A parabolic quantum dot with Dresselhaus coupling

An electron in the continuum plane has H = ½π² + ½r² + 1.25(σ_xπ_x − σ_yπ_y), with π = p, Pauli matrices σ and ħ = m = e = 1. Enclose E, the second level with J = L_z − σ_z/2 = −5/2.

Bounds, including intermediate ones, are rounded outwards (lower ones down, upper ones up). Relative gaps and percentages come from the printed numbers.

With n₊ and n₋ circular quanta, L_z = n₊ − n₋ and the energy is 1 + n₊ + n₋. The coupling raises n₊ while turning ↓ to ↑, with the squared element 1.5625(n₊ + 1), and raises n₋ while turning ↑ to ↓, with 1.5625(n₋ + 1). The sector is a chain with energies aᵢ and bonds bᵢ from i to i + 1:
i | n₊, n₋, spin | aᵢ | bᵢ²
0 | 0, 2, ↑ | 3 | 4.6875
1 | 0, 3, ↓ | 4 | 1.5625
2 | 1, 3, ↑ | 5 | 6.25
3 | 1, 4, ↓ | 6 | 3.125
4 | 2, 4, ↑ | 7 | 7.8125
5 | 2, 5, ↓ | 8 | 4.6875
6 | 3, 5, ↑ | 9 | 9.375
7 | 3, 6, ↓ | 10 | 6.25
8 | 4, 6, ↑ | 11 | 10.9375
9 | 4, 7, ↓ | 12 | 7.8125
10 | 5, 7, ↑ | 13 | 12.5
11 | 5, 8, ↓ | 14 | 9.375

Cutting the chain gives upper bounds. For lower bounds, Cauchy–Schwarz trades each bond b of the tail for shifts −w and −b²/w of its two sites. If the tail then stays above ε, there are at most as many levels below ε as negative pivots dᵢ = aᵢ − ε − bᵢ²/dᵢ₊₁.

Keep 5 sites, with w alternating between 1.8 and 1.02 from b₄ on. Site 5 becomes 8 − 1.02 − 7.8125/1.8 ≥ 2.63, and site 6 becomes 9 − 1.8 − 4.6875/1.02 ≥ 2.60. Every two sites these rise by 1.1 and 0.47. At ε = 2.50:
  d₄ = 4.5 − 1.8 ≈ 2.70
  d₃ = 3.5 − 3.125/2.70 ≈ 2.3426
  d₂ = 2.5 − 6.25/2.3426 ≈ −0.168
  d₁ = 1.5 + 1.5625/0.168 ≈ 10.8
  d₀ = 0.5 − 4.6875/10.8 ≈ 0.066
With one negative pivot, E ≥ 2.50. The plain cut at ε = 2.70 has
  d₄ = 4.3
  d₃ = 3.3 − 3.125/4.30 ≈ 2.57326
  d₂ = 2.3 − 6.25/2.57326 ≈ −0.1288
  d₁ = 1.3 + 1.5625/0.1288 ≈ 13.43
  d₀ = 0.3 − 4.6875/13.43 ≈ −0.049
With two negative pivots, E ≤ 2.70.

Keep 10 sites, with w alternating between 0.87 and 1.2 from b₉ on. Site 10 becomes 13 − 1.2 − 7.8125/0.87 ≥ 2.820114, and site 11 becomes 14 − 0.87 − 12.5/1.2 ≥ 2.713333. Every two sites these rise by 0.20 and 0.70. At ε = 2.522590:
  d₉ = 9.47741 − 0.87 ≈ 8.60741
  d₈ = 8.47741 − 10.9375/8.60741 ≈ 7.2067026
  d₇ = 7.47741 − 6.25/7.2067026 ≈ 6.6101618
  d₆ = 6.47741 − 9.375/6.6101618 ≈ 5.0591391
  d₅ = 5.47741 − 4.6875/5.0591391 ≈ 4.55086896
  d₄ = 4.47741 − 7.8125/4.55086896 ≈ 2.76070489
  d₃ = 3.47741 − 3.125/2.76070489 ≈ 2.34545272
  d₂ = 2.47741 − 6.25/2.34545272 ≈ −0.18732076
  d₁ = 1.47741 + 1.5625/0.18732076 ≈ 9.818717
  d₀ = 0.47741 − 4.6875/9.818717 ≈ 0.0000055
With one negative pivot, E ≥ 2.522590. The plain cut at ε = 2.522620 has
  d₉ = 9.47738
  d₈ = 8.47738 − 10.9375/9.47738 ≈ 7.323316324
  d₇ = 7.47738 − 6.25/7.323316324 ≈ 6.623941513
  d₆ = 6.47738 − 9.375/6.623941513 ≈ 5.062059532
  d₅ = 5.47738 − 4.6875/5.062059532 ≈ 4.551373506
  d₄ = 4.47738 − 7.8125/4.551373506 ≈ 2.760865196
  d₃ = 3.47738 − 3.125/2.760865196 ≈ 2.345488445
  d₂ = 2.47738 − 6.25/2.345488445 ≈ −0.187310169
  d₁ = 1.47738 + 1.5625/0.187310169 ≈ 9.8191588
  d₀ = 0.47738 − 4.6875/9.8191588 ≈ −0.0000031
With two negative pivots, E ≤ 2.522620.

In exact arithmetic, with gaps relative to the oscillator energy 1:
sites | first w | lower | upper | relative gap | seconds
2 | 1.4 | 1.6 | 5.8 | 4.2 | 0.04
3 | 2.8 | 2.1 | 4.5 | 2.4 | 0.03
4 | 1.2 | 2.49 | 2.96 | 0.47 | 0.04
5 | 1.8 | 2.50 | 2.70 | 0.20 | 0.04
6 | 0.96 | 2.520 | 2.562 | 0.042 | 0.04
8 | 0.9 | 2.5225 | 2.5242 | 0.0017 | 0.04
10 | 0.87 | 2.522590 | 2.522620 | 3.0e-5 | 0.04
12 | 0.85 | 2.52259187 | 2.52259217 | 3.0e-7 | 0.04
15 | 1.1 | 2.52259188816 | 2.52259188832 | 1.6e-10 | 0.04

The eigenstate's weights on sites 0 to 9 are about 0.1399, 0.0068, 0.3028, 0.3441, 0.1411, 0.0532, 0.0097, 0.0021, 2.5e-4 and 3.7e-5 (uncertified). They give ⟨σ_z⟩ ≈ 0.188. Second-order perturbation theory from site 1 gives 4 + 4.6875/1 − 1.5625/1 ≈ 7.125, which is above the best upper bound by 460% of 1.

The lowest level at six values of J:
J | without the coupling | lower | upper
3/2 | 2 | 0.39855 | 0.39856
1/2 | 1 | −0.11494 | −0.11493
−1/2 | 1 | −0.11494 | −0.11493
−3/2 | 2 | 0.39855 | 0.39856
−5/2 | 3 | 1.01835 | 1.01836
−7/2 | 4 | 1.69482 | 1.69483